Building the Kantorovich potential of three electrons on 10 sites of a simple cubic lattice

A finite lattice model has three electrons, at most one per site. The sites are A (0,0,0), B (2,0,0), C (0,0,1), D (1,0,1), E (2,0,1), F (0,1,1), G (1,1,1), H (0,2,1), J (1,2,1), K (1,1,2). The Coulomb pair energy 60/r is rounded to w = 60, 42, 35, 30, 27, 24, 21, 20 at squared distances r² = 1, 2, 3, 4, 5, 6, 8, 9. The mean occupations are ρ = A 0.3, B 0.5, C 0.5, D 0.4, E 0.3, F 0.3, G 0.3, H 0.1, J 0.1, K 0.2. A plan is a mixture of configurations (lists of occupied sites) with these means, and V is the least mean repulsion of any plan. No quantum state with these occupations has less.

The pair energies are
   B  C  D  E  F  G  H  J  K
A 30 60 42 27 42 35 27 24 24
B    27 42 60 24 35 20 24 24
C       60 30 60 42 30 27 35
D          60 42 60 27 30 42
E             27 42 21 27 35
F                60 60 42 42
G                   42 60 60
H                      60 35
J                         42

Given any potential u on the sites, call a configuration's repulsion minus its sum of u its net energy. If c is the lowest of the 120 net energies, averaging gives V ≥ c + Σ u_i ρ_i. Start from u = 0. The lowest configuration is AEH, so V ≥ c = 27 + 27 + 21 = 75.

If every lowest configuration has at most k electrons in a set S, but ρ(S) > k, raising u on S by δ gains δ(ρ(S) − k), until a fuller configuration ties. Each step scans many sets for an S with a large gain. It lists the configurations that are lowest, then one that ties with them soonest and its present net energy.
1. S = ACDFG has ρ = 1.8 but gets 1 from AEH. ABF has 2 there, at 96, so δ = 21. Now u = (21, 0, 21, 21, 0, 21, 21, 0, 0, 0), c = 54, V ≥ 91.8.
2. S = CDFGK has ρ = 1.7 but gets at most 1 from ABF, ADH, ADJ, AEF, AEH. BCG has 2 there, at 104 − 21 − 21 = 62, so δ = 8. Now u = (21, 0, 29, 29, 0, 29, 29, 0, 0, 8), c = 46, V ≥ 97.4.
3. S = CDE has ρ = 1.2 but gets at most 1 from ABF, ADH, ADJ, AEF, BCG. CEH has 2 there, at 81 − 29 = 52, so δ = 6. Now u = (21, 0, 35, 35, 6, 29, 29, 0, 0, 8), c = 40, V ≥ 98.6.
4. S = BDEK has ρ = 1.4 but gets 1 from ADH, ADJ, AEF, BCG, CEH. BCK has 2 there, at 86 − 35 − 8 = 43, so δ = 3. Now u = (21, 3, 35, 38, 9, 29, 29, 0, 0, 11), c = 37, V ≥ 99.8.
5. S = CDEFGJK has ρ = 2.1 but gets at most 2 from ADH, ADJ, AEF, BCG, BCK, CEH. CEJ has 3 there, at 84 − 35 − 9 = 40, so δ = 3. Now u = (21, 3, 38, 41, 12, 32, 32, 0, 3, 14), c = 31, V ≥ 100.1.
6. S = DFGHK has ρ = 1.3 but gets at most 1 from ADJ, AEF, BCG, BCK, CEH, CEJ. ADF has 2 there, at 126 − 21 − 41 − 32 = 32, so δ = 1. Now u = (21, 3, 38, 42, 12, 33, 33, 1, 3, 15), c = 30, V ≥ 100.4.
7. S = CDEFGJK has ρ = 2.1 but gets 2 from ADF, ADJ, ADK, AEF, BCG, BCK, BDF, CEH. CEG has 3 there, at 114 − 38 − 12 − 33 = 31, so δ = 1. Now u = (21, 3, 39, 43, 13, 34, 34, 1, 4, 16), c = 28, V ≥ 100.5.

The lowest configurations can now be mixed into ρ, and such a plan attains the bound:
probability | configuration | repulsion | sum of u
0.3 | BCG | 27 + 35 + 42 = 104 | 76
0.2 | ADK | 42 + 24 + 42 = 108 | 80
0.2 | BDF | 42 + 24 + 42 = 108 | 80
0.1 | AEF | 27 + 42 + 27 = 96 | 68
0.1 | CEH | 30 + 30 + 21 = 81 | 53
0.1 | CEJ | 30 + 27 + 27 = 84 | 56
Hence V = 0.3·104 + 0.2·108 + 0.2·108 + 0.1·96 + 0.1·81 + 0.1·84 = 100.5, which is 60.73 below the mean field, Σ_{i<j} w_ij ρ_i ρ_j = 161.23. Relative to that 60.73, the gap was 42% initially, 5.1% after step 2, 1.2% after step 4 and 0.16% after step 6.

An error in the potential leaves the bound valid, at this price:
change | a lowest configuration | change in c | change in Σ u_i ρ_i | loss
u_B + 5 | BCG | −5 | 2.5 | 2.5
u_B − 5 | ADF | 0 | −2.5 | 2.5
u_D + 5 | ADF | −5 | 2 | 3
u_D − 5 | AEF | 0 | −2 | 2
u_E + 5 | AEF | −5 | 1.5 | 3.5
u_E − 5 | ADF | 0 | −1.5 | 1.5
u_G + 5 | BCG | −5 | 1.5 | 3.5
u_G − 5 | ADF | 0 | −1.5 | 1.5